A moment hierarchy for Fe₁₀ as a supertetrahedron

All 10 sites are Fe³⁺ (s = 5/2). H = Σ J Sᵢ·Sⱼ over 24 bonds (model values, cm⁻¹):
J = 40 on 5–6, 5–7, 5–8, 5–9, 6–7, 6–8, 6–10, 7–9, 7–10, 8–9, 8–10, 9–10
J = 30 on 1–5, 1–6, 1–7, 2–5, 2–8, 2–9, 3–6, 3–8, 3–10, 4–7, 4–9, 4–10
It has 6.0×10⁷ states and 24 site symmetries. Enclose its ground-state energy E₀.

Bounds are rounded outwards (lower ones down, upper ones up). Gaps and percentages come from the printed bounds.

Luttinger–Tisza. As a matrix, J + diag(μ) ⪰ 0 for μ = 22.5 on {1,2,3,4} and 80 on {5…10}. Then H + ½Σ μSᵢ² is a sum of squares, and E₀ ≥ −½Σ μ s(s+1) = −½(4×22.5×8.75 + 6×80×8.75) ≥ −2493.8. With s² instead, unentangled states have ⟨H⟩ ≥ −1781.3.

Or split H into solvable pieces and their symmetry images, and add up the minima. S(A) sums the spins on the sites A:
  15 S(1,5,6,7)² ≥ 0; likewise S(2,5,8,9)², S(3,6,8,10)² and S(4,7,9,10)²
  5 S(5,6,8)² ≥ 5×(1/2)×(3/2) = 3.75; likewise S(5,7,9)², S(6,7,10)² and S(8,9,10)²
Pairs in several pieces get their full J: 30 + 10 = 40 on 5–6 (and pairs equivalent by symmetry). Subtract the squares' s(s+1) terms, 300×8.75 = 2625. So E₀ ≥ 4×3.75 − 2625 = −2610.

From above, couple spins of sizes a and b to c (a ⊗ b → c), step by step. In a coupled state Sᵢ acts as gᵢS(A) (projection theorem), with g = 1 at first. Joining A to B adds the energy K times the product S(A)·S(B), where K = Σ J gᵢgⱼ over the bonds between them:
  Align S(1,4) to 5: g = 1/2.
  Align S(2,3) to 5: g = 1/2.
  Align S(5,10) to 5: g = 1/2.
  Align S(6,9) to 5: g = 1/2.
  S(2,3) with S₈, 5 ⊗ 5/2 → 5/2: product (8.75 − 30 − 8.75)/2 = −15, K = 2×30×(1/2) = 30, energy −450; g scales by (30 − 15)/8.75 = 12/7 and −5/7.
  S(2,3,8) with S₇, 5/2 ⊗ 5/2 → 5: product (30 − 8.75 − 8.75)/2 = 6.25, K = 0, energy 0; g scales by 1/2 and 1/2.
  S(1,4) with S(2,3,7,8), 5 ⊗ 5 → 0: product (0 − 30 − 30)/2 = −30, K = 2×30×(1/2)×(1/2) = 15, energy −450.
  S(5,10) with S(6,9), 5 ⊗ 5 → 0: product (0 − 30 − 30)/2 = −30, K = 4×40×(1/2)×(1/2) = 40, energy −1200.
So E₀ ≤ −2×450 − 1200 = −2100, with S = 0.

Matrix-product states of spin 0 keeping 10, 30, 100 and 300 multiplets (5 s) certify E₀ ≤ −2135.0, −2150.6, −2152.7 and −2152.9. From below, minimize ⟨H⟩ over moments that obey ⟨O†O⟩ ≥ 0 for O in a growing span of operators, and two commutator conditions that any ground state meets. Quadratics are Sᵢ·Sⱼ, Sᵢ×Sⱼ and the symmetric traceless tensors SᵢᵃSⱼᵇ (also with i = j). Gaps are relative to the best trial energy, −2152.9:
  the identity and the 10 spins, which is Luttinger–Tisza with the best μ (5 moments, <0.1 s): E₀ ≥ −2493.8, gap 16%
  + quadratics on the 24 bonds (48 moments, <0.1 s): E₀ ≥ −2229.9, gap 3.6%
  + quadratics on all 45 pairs (69 moments, 0.1 s): E₀ ≥ −2208.5, gap 2.6%
  + ⟨[H, Sᵢ·Sⱼ×Sₖ]⟩ = 0 (69 moments, <0.1 s): no gain at this precision
  + ⟨[O†, [H, O]]⟩ ≥ 0 (69 moments, 0.3 s): E₀ ≥ −2208.3, gap 2.6%
  + Sᵢ(Sⱼ·Sₖ) and Sᵢ·Sⱼ×Sₖ on connected sites (543 moments, 1 s): E₀ ≥ −2177.0, gap 1.1%
So −217.70 ≤ E₀/10 ≤ −215.29. Entanglement gains at least −1781.3 + 2152.9 = 371.6 cm⁻¹, and the enclosure's width, 24.1, is 6.5% of that.

The quadratics gain 285.3 in reaching −2208.5. That bound falls to −2301.1 (32% of the gain lost) without Sᵢ·Sⱼ, falls to −2493.8 (100% of the gain lost) without Sᵢ×Sⱼ and barely changes without the tensors.

Uncertified mean ⟨Sᵢ·Sⱼ⟩ in the last relaxation (trial state in brackets):
  distance 1: −2.33 (−2.32) on 12 pairs like 1–5, −2.79 (−2.75) on 12 pairs like 5–6
  distance 2: 0.35 (−2.40) on 6 pairs like 1–2, 0.88 (1.80) on 12 pairs like 1–8, 4.00 (3.27) on 3 pairs like 5–10
The pieces' gap of 21% arises as the trial state's unrounded correlations give 15 S(1,5,6,7)² ≈ 69 against 0 and 5 S(5,6,8)² ≈ 49 against 3.75.

With ⟨H⟩ at most the trial energy, quadratics and commutators certify that in any ground state ⟨Sᵢ·Sⱼ⟩, averaged over the 12 pairs like 1–5, is in [−3.29, −1.53], out of [−8.75, 6.25]. Likewise S(S+1) ≤ 56.7, so the total spin is at most 7.